Cutting a 16-site piece of the square lattice into fragments: lower bounds in the extended Hubbard model

The sites, with one orbital each, lie on a square grid:

     1   2
 3   4   5       6   7
 8   9  10  11  12  13
        14  15  16

The 21 nearest-neighbour bonds are 1–2, 3–4–5, 6–7, 8–9–10–11–12–13, 14–15–16, 1–4, 2–5, 3–8, 4–9, 5–10, 6–12, 7–13, 10–14, 11–15 and 12–16. The Hamiltonian is H = −t Σ hᵢⱼ + U Σ nᵢ↑nᵢ↓ + V Σ (nᵢ − 1)(nⱼ − 1), where hᵢⱼ = Σσ (c†ᵢσ cⱼσ + h.c.) hops along a bond. Here t = 1, U = 6 and V = 2 on the bonds, so energies are in units of t.

We bound E₀, the lowest energy of this finite lattice model with 14 electrons, using interacting pieces of at most six sites.

Bounds are rounded outwards (lower ones down, upper ones up, after a tiny safety margin that can shift even round values). Gaps and percentages come from the printed numbers.

From above, the best determinant found gives −11.290 and a matrix-product state of bond dimension 200 gives E₀ ≤ −12.737, with a hopping energy of −16.9. For a lower bound, put xᵢ = nᵢ − 1 and qᵢ = xᵢ²/2. Since Σxᵢ = −2, the on-site terms equal 6Σqᵢ − 6, and any multiple μ(Σxᵢ + 2) can be subtracted. If H is cut into pieces, E₀ is at least the sum of their lowest eigenvalues, each taken over all electron numbers N and spins S (Anderson's bound).

Start with the bonds. Each term is shared equally among those of the 21 pieces that contain it. Here μ = −4.2, which leaves a constant of 2.4. Like pieces share a row.

piece | how many | N, S | energy ≥
−h₁₂ + 3(q₁ + q₂) + 2.1(x₁ + x₂) + 2x₁x₂ | 4 | 1, 1/2 | −1.601
−h₁₄ + 3q₁ + 1.5q₄ + 2.1x₁ + 1.05x₄ + 2x₁x₄ | 6 | 2, 0 | −2.112
−h₂₅ + 3q₂ + 2q₅ + 2.1x₂ + 1.4x₅ + 2x₂x₅ | 4 | 2, 0 | −1.860
−h₄₅ + 1.5q₄ + 2q₅ + 1.05x₄ + 1.4x₅ + 2x₄x₅ | 6 | 2, 0 | −2.164
−h₁₁,₁₅ + 2(q₁₁ + q₁₅) + 1.4(x₁₁ + x₁₅) + 2x₁₁x₁₅ | 1 | 2, 0 | −2.001

So E₀ ≥ 2.4 − 4×1.601 − 6×2.112 − 4×1.860 − 6×2.164 − 2.001 = −39.101. The pieces' ground states disagree: ⟨q₁₄⟩ is 0.242 in {14, 15} but 0.286 in {10, 14} (the symmetry-averaged trial state has 0.156). Moving a little of a term to the piece where it contributes the higher energy raises the sum.

The next table tunes the shares, then adds a free-electron piece that spans the whole graph (its minimum is −Σ|one-electron levels|), and then lets overlapping pieces trade terms Sᵢ·Sⱼ, xᵢxⱼ and longer hops that cancel in the sum. Each entry has its own tuned μ.

pieces | how many | sites in each | equal | tuned | free piece | trades | gap/hopping energy | seconds
bonds | 21 | 2 | −39.02 | −38.10 | −21.49 | −21.49 | 52% | 1.9
stars (a site and its neighbours) | 16 | 3–5 | −22.96 | −18.30 | −17.94 | −17.38 | 27% | 5.7
connected triples | 39 | 3 | −27.21 | −24.03 | −19.67 | −18.99 | 37% | 7.2
squares | 6 | 4 | −18.62 | −17.85 | −16.75 | −16.73 | 24% | 1.6
connected sets of four | 68 | 4 | −26.64 | −16.55 | −16.45 | −16.16 | 20% | 60
fused squares (joined in pairs where they share a bond) | 4 | 4–6 | −16.58 | −15.64 | −15.40 | −15.23 | 15% | 5.4

For the fused squares, the three steps remove 24%, 6% and 4% of the equal shares' gap.

Here is a whole certificate on the fused squares, with the shares from the column “free piece” rounded. Here μ = −1.9, which leaves a constant of −2.2. Copies are images under the symmetries of H. A piece's slack is its mean in the symmetry-averaged trial state less its bound.

piece | copies | N, S | energy ≥ | slack
−(h₁₂ + h₂₅) − 0.8h₁₄ − 0.7h₄₅ − 0.2(h₄₉ + h₉,₁₀) − 0.4h₅,₁₀ + 6(q₁ + q₂) + 3q₄ + 4.9q₅ + 1.1q₉ + 1.6q₁₀ + 1.9(x₁ + x₂) + x₄ + 1.7x₅ + 0.2x₉ + 0.5x₁₀ + 2(x₁x₂ + x₁x₄ + x₂x₅) + 1.3x₄x₅ + 0.7x₄x₉ + 1.4x₅x₁₀ + 0.6x₉x₁₀ | 2 | 5, 1/2 | −2.455 | 0.433
−(h₆₇ + h₇,₁₃) − 0.8(h₆,₁₂ + h₁₂,₁₃) + 6(q₆ + q₇ + q₁₃) + 1.6q₁₂ + 1.9(x₆ + x₇ + x₁₃) + 0.8x₁₂ + 2(x₆x₇ + x₆x₁₂ + x₇x₁₃ + x₁₂x₁₃) | 1 | 4, 0 | −2.212 | 0.573
−0.6(h₁₀,₁₁ + h₁₀,₁₄) − 0.8(h₁₁,₁₂ + h₁₂,₁₆) − (h₁₁,₁₅ + h₁₄,₁₅ + h₁₅,₁₆) + 2.8q₁₀ + 6(q₁₁ + q₁₄ + q₁₅ + q₁₆) + 4.4q₁₂ + 1.3(x₁₀ + x₁₂) + 1.9(x₁₁ + x₁₄ + x₁₅ + x₁₆) + 2(x₁₀x₁₁ + x₁₀x₁₄ + x₁₁x₁₂ + x₁₁x₁₅ + x₁₂x₁₆ + x₁₄x₁₅ + x₁₅x₁₆) | 1 | 5, 1/2 | −3.153 | 0.744
−0.2(h₁₄ + h₃₄ + h₆,₁₂ + h₁₁,₁₂ + h₁₂,₁₃ + h₁₂,₁₆) − 0.1(h₄₅ + h₄₉) − 0.4(h₅,₁₀ + h₉,₁₀ + h₁₀,₁₁ + h₁₀,₁₄) − 0.1x₄ − 0.4x₁₀ − 0.2x₁₂ | 1 | free | −3.076 | 0.632

So E₀ ≥ −2.2 − 2×2.455 − 2.212 − 3.153 − 3.076 = −15.551. The slacks of all copies add up to 2.815, which is this certificate's gap up to rounding, and 31% of that lies in the piece on {1, 2, 4, 5, 9, 10} and its image. The best entry in the table of all the cuts gives −15.23 ≤ E₀ ≤ −12.737.